Weighted clusters for the spin-1/2 XY model on a bond-depleted simple cubic lattice, J = (1, 1, 0.6, 0.5), Δ = 0

Spins 1/2 sit on an infinite simple cubic lattice with 1/3 of its bonds removed. Its 3D cell has six sites (A1 to A4, B1, B2), and A4(0,−1,0) is A4 shifted by (0,−1,0) cells. Each cell's twelve bonds form four symmetry classes:
class 1, J₁ = 1: A1–A2, A3–A4(0,−1,0) (making dimers)
class 2, J₂ = 1: A1–B2(0,0,−1), A2–B1(0,1,0), A3–B2, A4–B1 (making three-site paths)
class 3, J₃ = 0.6: A1–A2(1,0,0), A3–A4(1,−1,0) (making dimers)
class 4, J₄ = 0.5: A1–B1, A2–B2(0,1,−1), A3–B1, A4–B2 (making three-site paths)
H = Σ J (SˣᵢSˣⱼ + SʸᵢSʸⱼ + Δ SᶻᵢSᶻⱼ) counts each bond once, with Δ = 0 and ħ = 1. Bound the ground-state energy per site, e.

Bounds are rounded outwards (lower ones down, upper ones up). Gaps and percentages come from the printed numbers.

Let t₁, t₂, t₃, t₄ be the means of ⟨SˣSˣ + SʸSʸ⟩ over each class and z₁, z₂, z₃, z₄ those of ⟨SᶻSᶻ⟩ over each class. Then e = (1/3)t₁ + (2/3)t₂ + 0.2 t₃ + (1/3)t₄. One bond splits by its total Sᶻ, with levels −0.5, 0.5, 0 in classes 1 and 2; −0.3, 0.3, 0 in class 3; −0.25, 0.25, 0 in class 4. Term by term, e ≥ −0.5 − (1/3) × 0.3 − (2/3) × 0.25 > −0.7667.

Any state bounds e from above. These repeat a unit along the given cell vectors, perhaps with commuting or disjoint gates on top, so that interval arithmetic can evaluate them on the infinite lattice.
optimized unit | repeated by | e ≤
twelve unentangled spins | (1,0,0) (0,2,0) (0,0,1) | −0.3833
twelve spins with 24 commuting gates exp(−iθSᶻSᶻ), one a bond, in local axes | (1,0,0) (0,2,0) (0,0,1) | −0.4185
two 12-site clusters | (2,0,0) (1,−2,0) (0,0,1) | −0.4115
two 12-site clusters joined by four 4-site, two 3-site and one 2-site gate | (2,0,0) (0,2,0) (0,0,1) | −0.4188

For Anderson's cluster bound, spread one cell's total couplings, 2 for t₁, 4 for t₂, 1.2 for t₃, 2 for t₄, 0 for z₁, 0 for z₂, 0 for z₃ and 0 for z₄, over the matching terms in a cluster, to make an operator W. Averaged over its symmetry copies, ⟨W⟩ = 6e in the ground state, so e ≥ λ/6 for its lowest eigenvalue λ. The weights can be tuned, and other terms added with weights that cancel over equivalent places, since neither changes that average. These are five of 38 clusters tried with tuned weights, each the best trade-off of bound and simplicity in its size range, except IV, picked as a weaker contrast:
I, A1 with its four neighbours and two further sites: A1, A2, A2(1,0,0), B1, B2(0,0,−1), A2(0,−1,0), A3(0,0,−1)
II, A1 with its four neighbours and four further sites: A1, A2, A2(1,0,0), B1, B2(0,0,−1), A2(0,−1,0), A1(−1,0,0), A3(0,0,−1), B1(0,1,0)
III, a class-1 bond with its six neighbours and four further sites: A1, A2, A1(−1,0,0), A2(1,0,0), B1, B2(0,1,−1), B1(0,1,0), B2(0,0,−1), A1(0,1,0), A2(0,−1,0), A3(0,0,−1), A4(0,1,0)
IV, an octagon with four of its 16 neighbours: A1, A2, A1(−1,0,0), B2(−1,0,−1), A3(−1,0,−1), A4(0,−1,−1), A3(0,0,−1), B2(0,0,−1), A2(0,−1,0), A4(0,0,−1), B1, B1(0,0,−1)
V, A1 with its four neighbours and nine further sites: A1, A2, A2(1,0,0), B1, B2(0,0,−1), A2(0,−1,0), A1(−1,0,0), A1(1,0,0), A3(0,0,−1), A4(0,0,−1), A4, B1(0,1,0), B2(0,1,−1), A3

The table has certified lower bounds on e, with the number of free weights in brackets. The gap is from a row's best bound to the best trial state's energy, relative to that energy's magnitude, 0.4188.
cluster | sites | bonds by class | equal weights | tuned weights | added pair terms | added four-site terms | gap | seconds
I | 7 | 1+3+1+2 | −0.4826 | −0.4607 (6) | none free | −0.4606 (8) | 10% | 0.2
II | 9 | 1+4+2+2 | −0.4676 | −0.4538 (10) | −0.4510 (18) | not run | 7.7% | 0.5
III | 12 | 1+6+2+4 | −0.4748 | −0.4468 (6) | −0.4466 (8) | not run | 6.6% | 2
IV | 12 | 2+6+2+4 | −0.4809 | −0.4589 (6) | −0.4587 (10) | not run | 9.5% | 1
V | 14 | 2+5+2+5 | −0.4716 | −0.4434 (20) | −0.4393 (76)* | not run | 4.9% | 73
A * marks a search that stopped early. On V, tuned weights close 53% of the gap from −0.4716 and added pair terms 7.8%. The 9 sites of II beat the 12 of IV by 0.0077.

Number the sites of III from 1 to 12. Each row's terms share its weight evenly.
for | terms | equal weight | mean in a ground state of that W | tuned weight
t₁ | 1–2 | 2 | −0.364 | 2
t₂ | 1–8, 2–7 | 4/3 | −0.205 | 4.1
t₂ | 5–10, 6–9 | 4/3 | −0.414 | −0.3
t₂ | 7–12, 8–11 | 4/3 | −0.403 | 0.2
t₃ | 1–4, 2–3 | 1.2 | −0.279 | 1.2
t₄ | 1–5, 2–6 | 1 | −0.194 | 1.2
t₄ | 7–9, 8–10 | 1 | −0.229 | 0.8
z₁ | 1–2 | 0 | −0.123 | 0
z₂ | 1–8, 2–7 | 0 | −0.026 | −1.6
z₂ | 5–10, 6–9 | 0 | −0.167 | 0.6
z₂ | 7–12, 8–11 | 0 | −0.155 | 1
z₃ | 1–4, 2–3 | 0 | −0.055 | 0
z₄ | 1–5, 2–6 | 0 | −0.021 | 0.1
z₄ | 7–9, 8–10 | 0 | −0.040 | −0.1
Equal weights let t₂ be −0.414 on 5–10 but −0.205 on the equivalent 1–8. Tuning gives these two terms the weights −0.15 and 2.1, and both means become −0.306 in a mixture of the tuned W's lowest states. For total Sᶻ = 0, 1, 2, 3, 4, W's lowest levels are −2.6811, −2.6628, −2.5887, −2.4181, −2.1100, and no other sector goes below the least of them. With these rounded weights, interval Cholesky factorization proves W ≥ −2.6812, so e ≥ −0.4469. The table's −0.4468 comes from a separate certificate, with the weights tuned to seven decimals.

The best lower bound is the table's entry for V with added pair terms, whose certificate isn't printed. So −0.4393 ≤ e ≤ −0.4188, which is 0.0355 to 0.0560 below the unentangled state's −0.3833. Quantum Monte Carlo on 1152 sites at temperature 1/40 gives an uncertified −0.4234 ± 0.0001, 78% of the way from the lower bound to the upper.
uncertified mean | optimum of cluster V | best trial state | difference × coefficient in e
t₁ | −0.2992 | −0.2892 | 0.0033
t₂ | −0.3036 | −0.2944 | 0.0061
t₃ | −0.2642 | −0.2405 | 0.0047
t₄ | −0.2525 | −0.2343 | 0.0061
z₁ | −0.0645 | −0.0561 | 0.0000
z₂ | −0.0659 | −0.0583 | 0.0000
z₃ | −0.0347 | −0.0205 | 0.0000
z₄ | −0.0278 | −0.0132 | 0.0000
The last column adds up to 0.0202, which differs from cluster V's gap of 0.0205 owing to rounding.

Retuning cluster III, without added terms, at other values of Δ gives these bounds, beside some of its uncertified means:
Δ | e ≥ | z₁ | z₂ | z₃ | z₄
−0.6 | −0.4024 | −0.04 | −0.04 | −0.03 | −0.03
−0.4 | −0.4153 | −0.05 | −0.05 | −0.03 | −0.03
−0.2 | −0.4301 | −0.06 | −0.06 | −0.03 | −0.04
0.2 | −0.4657 | −0.07 | −0.08 | −0.04 | −0.05
0.4 | −0.4873 | −0.08 | −0.09 | −0.05 | −0.05
0.8 | −0.5413 | −0.11 | −0.12 | −0.07 | −0.08
Used as a trial state at another Δ, the original ground state has energy e + ((1/3)z₁ + (2/3)z₂ + 0.2 z₃ + (1/3)z₄)(Δ), which can't be below that row's bound. Since e ≤ −0.4188, Δ = 0.8 gives (1/3)z₁ + (2/3)z₂ + 0.2 z₃ + (1/3)z₄ ≥ (−0.5413 + 0.4188)/0.8 ≥ −0.154 and Δ = −0.6 gives (1/3)z₁ + (2/3)z₂ + 0.2 z₃ + (1/3)z₄ ≤ (−0.4024 + 0.4188)/(−0.6) ≤ −0.027.